A one-dimensional mixture of three Bose gases with contact repulsion

Spinless particles fill an infinite line, with ħ = 1, total density 1 and pair potentials λc δ(x − x′). We bound the ground-state energy per particle, E, at λ = 0.05, 0.2, 0.5 and 10.

Species | Density | Mass | c with A | c with B | c with C
A (boson) | 0.4 | 1 | 2 | 2 | 0
B (boson) | 0.1 | 1 | 2 | 4 | 1
C (boson) | 0.5 | 1 | 0 | 1 | 2

Bounds on E and e(γ) are rounded outwards (lower ones down, upper ones up). Gaps come from the printed numbers.

A Lieb–Liniger gas of density n, inverse mass μ and coupling g has the energy density μn³e(γ)/2, with γ = g/(μn). Here e rises from γ at weak coupling to π²/3, and is enclosed from its integral equation, at the unrounded γ. The lowest state of any symmetry is bosonic, so this is a lower bound for any set of species that share μ and g. Split H into such pieces, where the μ's of those that hold a species add to at most its 1/mass, and the g's of those that hold a pair to at most its λc. The pieces' energies add to a lower bound.

λ | Piece | n | μ | g | γ | e(γ) ≥ | Energy
0.05 | AB | 0.5 | 0.67 | 0.1 | 0.299 | 0.2350 | 0.009841
0.05 | BC | 0.6 | 0.327 | 0.05 | 0.255 | 0.2044 | 0.007219
0.05 | B | 0.1 | 0.003 | 0.05 | 167 | 3.212 | 0.000005
0.05 | C | 0.5 | 0.673 | 0.05 | 0.149 | 0.1257 | 0.005287
So E ≥ 0.02235.
0.2 | AB | 0.5 | 0.65 | 0.37 | 1.14 | 0.7051 | 0.02864
0.2 | BC | 0.6 | 0.35 | 0.2 | 0.952 | 0.6156 | 0.02327
0.2 | A | 0.4 | 0.35 | 0.03 | 0.214 | 0.1751 | 0.00196
0.2 | C | 0.5 | 0.65 | 0.2 | 0.615 | 0.4347 | 0.01766
So E ≥ 0.0715. Unused coupling: AB 0.03, BB 0.23.
0.5 | AB | 0.5 | 0.62 | 0.82 | 2.65 | 1.254 | 0.04859
0.5 | BC | 0.6 | 0.38 | 0.5 | 2.19 | 1.115 | 0.04576
0.5 | A | 0.4 | 0.38 | 0.18 | 1.18 | 0.7261 | 0.00883
0.5 | C | 0.5 | 0.62 | 0.5 | 1.61 | 0.9074 | 0.03516
So E ≥ 0.1383. Unused coupling: AB 0.18, BB 0.68.
10 | AB | 0.5 | 0.39 | 10 | 51.3 | 3.047 | 0.0743
10 | BC | 0.6 | 0.607 | 10 | 27.5 | 2.860 | 0.1875
10 | A | 0.4 | 0.61 | 10 | 41.0 | 2.991 | 0.0584
10 | B | 0.1 | 0.003 | 20 | 66700 | 3.288 | 5×10⁻⁶
10 | C | 0.5 | 0.393 | 10 | 50.9 | 3.046 | 0.0748
So E ≥ 0.395. Unused coupling: AB 10.

From above, a group of species shares one Lieb–Liniger wavefunction, with μ averaged over its particles and g over its pairs. Groups that overlap are independent, and add the mean field λc n n′ for each two of their species. Separate domains divide the line; n is then the density inside one, and its energy is weighted by its share.

λ | Group | Domain (share) | n | μ | g | γ | e(γ) ≤ | Energy
0.05 | AB | 1 (1) | 0.5 | 1 | 0.104 | 0.208 | 0.17055 | 0.010659
0.05 | C | 1 (1) | 0.5 | 1 | 0.1 | 0.200 | 0.16463 | 0.010289
Mean field adds 0.002500, so E ≤ 0.02345.
0.2 | AB | 1 (1) | 0.5 | 1 | 0.416 | 0.832 | 0.55405 | 0.03463
0.2 | C | 1 (1) | 0.5 | 1 | 0.4 | 0.800 | 0.53715 | 0.03357
Mean field adds 0.01000, so E ≤ 0.0782.
0.5 | AB | 1 (1) | 0.5 | 1 | 1.04 | 2.08 | 1.078 | 0.06738
0.5 | C | 1 (1) | 0.5 | 1 | 1 | 2.00 | 1.051 | 0.06569
Mean field adds 0.02500, so E ≤ 0.1581.
10 | A | 1 (0.85) | 8/17 | 1 | 20 | 42.5 | 3.002 | 0.1330
10 | C | 1 (0.85) | 10/17 | 1 | 20 | 34.0 | 2.936 | 0.2540
10 | B | 2 (0.15) | 2/3 | 1 | 40 | 60.0 | 3.082 | 0.0685
So E ≤ 0.456.

Method | λ = 0.05 | λ = 0.2 | λ = 0.5 | λ = 10
E ≥, pieces of one species (0.08 s per λ) | 0.01724 | 0.0550 | 0.1057 | 0.285
E ≥, pieces of up to two species (0.04 s) | 0.02235 | 0.0715 | 0.1383 | 0.395
E ≥, pieces of up to three species (0.05 s) | 0.02235 | 0.0715 | 0.1383 | 0.395
E ≤, all independent | 0.02375 | 0.0811 | 0.1708 | 1.586
E ≤, one group | 0.02529 | 0.0912 | 0.2012 | 1.195
E ≤, all apart | 0.04687 | 0.1612 | 0.3367 | 1.376
E ≤, best grouping | 0.02345 | 0.0782 | 0.1581 | 0.456
best gap/upper bound | 4.7% | 8.6% | 13% | 13%